Barta's bound for the XXZ model on a square cupola

For 12 spins 1/2, H = Σ (−SᵢˣSⱼˣ − SᵢʸSⱼʸ − 0.5 SᵢᶻSⱼᶻ) over 20 bonds: the path 1–2–…–8, 1–8, 1–9, 2–9, 3–10, 4–10, 5–11, 6–11, 7–12, 8–12, 9–10, 9–12, 10–11, 11–12. Bound the lowest energy E with total Sᶻ = 0, and the step from E to the lowest energy with Sᶻ = 1.

Bounds are rounded outwards (lower ones down, upper ones up) unless marked “about”, and the stars' minima are rounded down. Errors and the step's range come from the printed bounds.

Every exchange element is −1/2, though the graph has odd loops, so E ≥ min Hψ/ψ for any ψ > 0 on the 924 configurations with 6 spins down. If a counts antiparallel bonds, ψ = 1 has Hψ/ψ = −2.5 − 0.25a. As a is at most 16 and averages 20×2×6×6/(12×11) = 120/11, −6.5 ≤ E ≤ −5.227.

Take ψ = tᵃ with t = 1.05. Exchanging an antiparallel bond's spins adds −½t^(the change in a) to the diagonal energy. The worst configuration at each a:
a | configurations | down spins of the worst | Hψ/ψ
16 | 14 | {1,3,5,7,9,11} | 1.5 − ½(2 + 8t⁻² + 4t⁻³ + 2t⁻⁴) ≥ −5.679
14 | 80 | {2,5,6,8,9,10} | 1 − ½(t² + 3 + 6t⁻¹ + 3t⁻² + t⁻⁴) ≥ −5.681
13 | 128 | {1,3,5,6,7,9} | 0.75 − ½(t³ + 2t + 5 + t⁻¹ + 2t⁻² + t⁻³ + t⁻⁴) ≥ −5.606
12 | 136 | {1,4,6,7,9,10} | 0.5 − ½(2t² + 4t + 6) ≥ −5.703
11 | 176 | {1,4,5,6,7,9} | 0.25 − ½(2t³ + t² + 2t + 5 + t⁻¹) ≥ −5.486
10 | 168 | {2,3,6,7,9,10} | −½(6t² + 4t) ≥ −5.408
9 | 112 | {1,2,4,5,6,9} | −0.25 − ½(2t⁴ + t³ + 3t² + 2t + 1) ≥ −5.249
8 | 66 | {1,2,5,6,9,11} | −0.5 − ½(4t⁴ + 4t²) ≥ −5.137
7 | 32 | {1…5,9} | −0.75 − ½(2t⁴ + t³ + t² + 2t + 1) ≥ −4.646
6 | 8 | {2,3,4,5,9,10} | −1 − ½(2t⁴ + 2t² + 2t) ≥ −4.369
4 | 4 | {1,2,3,4,9,10} | −1.5 − ½(2t⁶ + 2t⁴) ≥ −4.056
So E ≥ −5.703. Raising t worsens the row a = 12, and lowering it a = 14. Numerically, those values of a hold 18% and 14% of the true state's weight.

For comparison, a star of d bonds with Sᶻ = m has its lowest level at −Δ/4 − ½√((d+1)²/4 + (Δ² − 1)m²) if |m| ≤ (d − 1)/2, where Δ = −0.5 is the zz coupling. Its polarized states, at Δd/4, lie higher. H is half the sum of the stars of 3 and 4 bonds around every site, with the minima 0.125 − 4/4 and 0.125 − ½√(2.5² − 0.75×0.5²), so E ≥ ½(−8×0.875 − 4×1.107) = −5.714.

The eigenvector certifies −5.34339 ≤ E ≤ −5.34338. Barta's and Rayleigh's bounds, each optimized, with parameters counted after symmetry and errors relative to that upper end:
  tᵃ (1 parameter): −5.698 (6.6%) and −5.317 (0.49%)
  a factor per bond (4 parameters): −5.598 (4.8%) and −5.327 (0.31%)
  + pairs at distance 2 (8 parameters): −5.436 (1.7%) and −5.3423 (0.020%)
  + all pairs (10 parameters): −5.375 (0.59%) and −5.34321 (0.0032%)
Rayleigh's best t is about 1.089, and at its unrounded value Barta's bound is about −5.9.

With 5 spins down, such functions give [−5.293, −5.26145]. So by them alone the step lies between −5.293 + 5.34321 = 0.05021 and −5.26145 + 5.375 = 0.11355. That sector's eigenvector certifies [−5.26169, −5.26168], and the two eigenvectors narrow the difference to [0.08169, 0.08171].